A ladder of bounds on the lowest ¹A₁, ³B₂ and ¹B₂ levels of Li₃⁷⁺ (isosceles triangle with apex angle 90°, R = 0.8 bohr)

Two electrons move in the continuum around fixed nuclei: Li(1) and Li(3) are each a distance R from Li(2), at an angle of 90°, where R = 0.8. In atomic units Ĥ = h₁ + h₂ + 1/r₁₂, with h = −∇²/2 − 3/r_Li(1) − 3/r_Li(2) − 3/r_Li(3). Energies omit the nuclear repulsion, 2·9/0.8 + 9/1.1314 ≈ 30.455. The point group is C2v, with Li(1) at (0, 0.57, −0.19), Li(2) at (0, 0, 0.38) and Li(3) at (0, −0.57, −0.19). In each of the sectors ¹A₁ (totally symmetric), ³B₂ (transforming like y) and ¹B₂, the levels are E₀ ≤ E₁ ≤ …, with each multiplet counted once. Enclose E₀.

Bounds are rounded outwards (lower ones and ρ down, upper ones up). Percentage gaps come from the printed numbers.

The simplest bound unites the centres. With the hydrogen-like g_A = −∇²/2 − 9/r_A, h = (1/3)g_Li(1) + (1/3)g_Li(2) + (1/3)g_Li(3), so dropping the repulsion and filling each g's shells gives at least −81 for singlets (1s²) and −50.625 for triplets (1s 2s). The states of h below −1.97 are counted by the eigenvalues above 1 of its Birman–Schwinger kernel. Expanding that in 1950 Sturmians, with a bound on the rest, shows that eigenvalue number 30 is at most 0.967, so there are only 29: 12×a₁ + 7×b₂ + 7×b₁ + 3×a₂. Gaussian orbitals |i⟩ approximate those, and 5×a₁ + 3×b₂ + a₂ + 2×b₁ more allow for correlation. Bounds on their residuals prove h ≥ Σ eᵢ|i⟩⟨i| − 1.97(1 − P), where P projects on all 40. These are the main ones used below, with their radius about the centre of charge, their mean inverse distance from each kind of centre (which shows where they sit) and their e:

orbital | √⟨r²⟩ | ⟨1/r_Li(1)⟩ | ⟨1/r_Li(2)⟩ | e
1a₁ | 0.579 | 1.70 | 2.50 | −12.920
1b₂ | 0.763 | 2.18 | 1.27 | −9.950
2a₁ | 0.761 | 1.59 | 2.28 | −8.804
3a₁ | 1.2 | 1.05 | 1.16 | −5.536
2b₂ | 1.2 | 1.01 | 1.09 | −4.762
3b₂ | 1.7 | 0.85 | 0.70 | −4.105

¹A₁ has 17·18/2 (a₁⊗a₁) + 10·11/2 (b₂⊗b₂) + 9·10/2 (b₁⊗b₁) + 4·5/2 (a₂⊗a₂) = 263 configurations. ³B₂ has 17·10 (a₁⊗b₂) + 9·4 (b₁⊗a₂) = 206 configurations. ¹B₂ has 17·10 (a₁⊗b₂) + 9·4 (b₁⊗a₂) = 206 configurations. Without repulsion a configuration has its bare energy, the sum of its e. A state with an electron outside P is only known to lie above −12.920 − 1.97 = −14.890, a ceiling on every bound from these orbitals. Bazley's projection restores part of the repulsion: by Cauchy–Schwarz, 1/r₁₂ is at least the operator that is (Q r₁₂ Q)⁻¹ on a set Q of configurations and 0 elsewhere, so that replacement lowers every level.

Alone in Q, a configuration is lifted by 1/⟨r₁₂⟩, which is less than its true ⟨1/r₁₂⟩, while the others stay at their bare energies. The lowest few are:

sector | configuration | bare | ⟨r₁₂⟩ | bare + 1/⟨r₁₂⟩ | ⟨1/r₁₂⟩
¹A₁ | (1a₁)² | −12.920 − 12.920 = −25.840 | 0.7388 | −24.49 | 1.77
¹A₁ | 1a₁ 2a₁ | −12.920 − 8.804 = −21.724 | 0.7527 | −20.40 | 1.87
¹A₁ | (1b₂)² | −9.950 − 9.950 = −19.900 | 0.9508 | −18.85 | 1.55
¹A₁ | 1a₁ 3a₁ | −12.920 − 5.536 = −18.456 | 1.187 | −17.61 | 1.18
³B₂ | 1a₁ 1b₂ | −12.920 − 9.950 = −22.870 | 1.052 | −21.92 | 1.07
³B₂ | 1b₂ 2a₁ | −9.950 − 8.804 = −18.754 | 1.111 | −17.85 | 1.03
³B₂ | 1a₁ 2b₂ | −12.920 − 4.762 = −17.682 | 1.250 | −16.88 | 0.944
³B₂ | 1a₁ 3b₂ | −12.920 − 4.105 = −17.025 | 1.695 | −16.44 | 0.699
¹B₂ | 1a₁ 1b₂ | −12.920 − 9.950 = −22.870 | 0.7353 | −21.51 | 1.79
¹B₂ | 1b₂ 2a₁ | −9.950 − 8.804 = −18.754 | 0.8855 | −17.62 | 1.56
¹B₂ | 1a₁ 2b₂ | −12.920 − 4.762 = −17.682 | 1.227 | −16.87 | 1.06
¹B₂ | 1a₁ 3b₂ | −12.920 − 4.105 = −17.025 | 1.685 | −16.43 | 0.779

With Q made of all configurations of the lowest orbitals (26 s in all), each sector's first two levels are bounded as follows:

orbitals | size of Q in ¹A₁ | E₀ ≥ | E₁ ≥ | size of Q in ³B₂ | E₀ ≥ | E₁ ≥ | size of Q in ¹B₂ | E₀ ≥ | E₁ ≥
1 | 1 | −24.487 | −21.724 | 0 | −22.870 | −18.754 | 0 | −22.870 | −18.754
2 | 2 | −24.446 | −21.724 | 1 | −21.920 | −18.754 | 1 | −21.510 | −18.754
3 | 4 | −24.401 | −20.338 | 2 | −21.913 | −17.844 | 2 | −21.476 | −17.682
4 | 5 | −24.394 | −20.338 | 2 | −21.913 | −17.844 | 2 | −21.476 | −17.682
6 | 12 | −24.357 | −20.327 | 4 | −21.887 | −17.842 | 4 | −21.455 | −17.682
9 | 18 | −24.351 | −20.317 | 13 | −21.873 | −17.820 | 13 | −21.410 | −17.536
13 | 34 | −24.342 | −20.272 | 21 | −21.871 | −17.809 | 21 | −21.409 | −17.521
29 | 140 | −24.327 | −20.251 | 105 | −21.861 | −17.799 | 105 | −21.389 | −17.503
34 | 199 | −24.286 | −20.231 | 156 | −21.843 | −17.782 | 156 | −21.351 | −17.464
40 | 263 | −24.246 | −20.133 | 206 | −21.826 | −17.754 | 206 | −21.283 | −17.414

For a normalized ψ of K symmetrized correlated Gaussians, λ = ⟨Ĥ⟩ is an upper bound and r = (Ĥ − λ)ψ is the residual. If λ < ρ ≤ E₁, then (Ĥ − E₀)(Ĥ − ρ) ≥ 0, which gives Temple's E₀ ≥ λ − ‖r‖²/(ρ − λ). Even with half its kinetic energy, h is certified to stay above −17.7. So with T the electrons' kinetic energy and any s > 0, Ĥ + c ≥ (T + s)/2 for c = 35.4 + s/2. Dividing the product by Ĥ + c discounts the residual's short wavelengths, and gives the weighted bound E₀ ≥ λ − μ(ρ + c)/(ρ − λ) for a certified μ ≥ 2⟨r|(T + s)⁻¹|r⟩. Both norms are rounded up far enough to cover the rounding of λ.

¹A₁ has ρ = −20.133, s = 5 and c = 37.9:

K | λ | ‖r‖² | μ | Temple's bound | weighted bound | seconds
4 | −23.978 | 41.5 | 0.373 | −34.8 | −25.702 | 0.3
8 | −24.098 | 30.2 | 0.144 | −31.72 | −24.744 | 0.6
16 | −24.146 | 17.9 | 0.0351 | −28.61 | −24.302 | 1.3
32 | −24.1585 | 7.64 | 0.00601 | −26.06 | −24.1851 | 2.4
64 | −24.16051 | 3.63 | 0.000655 | −25.062 | −24.16340 | 6.4
128 | −24.160728 | 1.19 | 6.97×10⁻⁵ | −24.457 | −24.161036 | 19
256 | −24.1607500 | 0.535 | 8.14×10⁻⁶ | −24.294 | −24.1607860 | 73

In the last row ρ − λ = 4.0277500, so the weighted bound subtracts 8.14×10⁻⁶·17.767/4.0277500 ≤ 0.0000360.

³B₂ has ρ = −17.754, s = 5 and c = 37.9:

K | λ | ‖r‖² | μ | Temple's bound | weighted bound | seconds
4 | −21.599 | 42.1 | 0.368 | −32.6 | −23.528 | 0.2
8 | −21.738 | 25.3 | 0.124 | −28.09 | −22.366 | 0.5
16 | −21.786 | 15.7 | 0.0252 | −25.68 | −21.912 | 1.1
32 | −21.7959 | 8.02 | 0.00359 | −23.79 | −21.8138 | 2.7
64 | −21.79723 | 2.84 | 0.000441 | −22.500 | −21.79943 | 7.0
128 | −21.797379 | 1.27 | 4.65×10⁻⁵ | −22.112 | −21.797611 | 20
256 | −21.7973930 | 0.514 | 6.81×10⁻⁶ | −21.925 | −21.7974270 | 67

In the last row ρ − λ = 4.0433930, so the weighted bound subtracts 6.81×10⁻⁶·20.146/4.0433930 ≤ 0.0000340.

¹B₂ has ρ = −17.414, s = 10 and c = 40.4:

K | λ | ‖r‖² | μ | Temple's bound | weighted bound | seconds
4 | −20.960 | 44.0 | 0.376 | −33.4 | −23.398 | 0.2
8 | −21.108 | 28.0 | 0.128 | −28.69 | −21.905 | 0.5
16 | −21.162 | 18.6 | 0.0324 | −26.13 | −21.361 | 1.1
32 | −21.1755 | 9.56 | 0.00544 | −23.72 | −21.2088 | 2.4
64 | −21.17762 | 3.59 | 0.000655 | −22.132 | −21.18163 | 6.1
128 | −21.177851 | 1.46 | 6.53×10⁻⁵ | −21.566 | −21.178250 | 18
256 | −21.1778718 | 0.534 | 8.93×10⁻⁶ | −21.320 | −21.1779264 | 71

In the last row ρ − λ = 3.7638718, so the weighted bound subtracts 8.93×10⁻⁶·22.986/3.7638718 ≤ 0.0000546.

Here are the lower bounds together. In brackets is each one's gap to the best upper bound, relative to the ionization energy (the ion's ground energy, from a separate trial function, less this level's upper bound: −12.914 + 24.160 = 11.246 for ¹A₁, −12.914 + 21.797 = 8.883 for ³B₂, −12.914 + 21.177 = 8.263 for ¹B₂).

method | ¹A₁ | ³B₂ | ¹B₂
united centres | −81 (505%) | −50.625 (325%) | −81 (724%)
bare | −25.840 (15%) | −22.870 (12%) | −22.870 (20%)
Bazley, one configuration | −24.487 (2.9%) | −21.920 (1.4%) | −21.510 (4.0%)
Bazley, 40 orbitals | −24.246 (0.76%) | −21.826 (0.32%) | −21.283 (1.3%)
Temple | −24.294 (1.2%) | −21.925 (1.4%) | −21.320 (1.7%)
weighted | −24.1607860 (0.00032%) | −21.7974270 (0.00038%) | −21.1779264 (0.00066%)
E₀ ∈ | [−24.1607860, −24.1607500] | [−21.7974270, −21.7973930] | [−21.1779264, −21.1778718]

³B₂ − ¹A₁ is in [2.3633230, 2.3633930], and the first row whose bound on ³B₂ proves that order is "bare". ¹B₂ − ¹A₁ is in [2.9828236, 2.9829142], and the first row whose bound on ¹B₂ proves that order is "bare". Adding at least 30.454 for the centres puts ¹A₁ above 6.293, at least 15.293 above separated ground-state Li²⁺ + Li²⁺ + Li³⁺ (−9/2 − 9/2 = −9). Adding at least 30.454 for the centres puts ³B₂ above 8.656, at least 17.656 above separated ground-state Li²⁺ + Li²⁺ + Li³⁺. The lowest triplet is ³B₂, as the same methods give ³A₁ ≥ −20.615, ³B₁ ≥ −18.451 and ³A₂ ≥ −16.437. The last trial functions have these means, which are not bounds (Σ runs over the electrons, and equivalent centres are averaged):

state | kinetic energy | r₁₂ | 1/r₁₂ | Σ1/r_Li(1) | Σ1/r_Li(2)
¹A₁ | 8.954 | 0.811 | 1.572 | 3.433 | 4.697
³B₂ | 11.363 | 1.09 | 1.038 | 3.866 | 3.667
¹B₂ | 11.186 | 0.817 | 1.568 | 3.688 | 3.934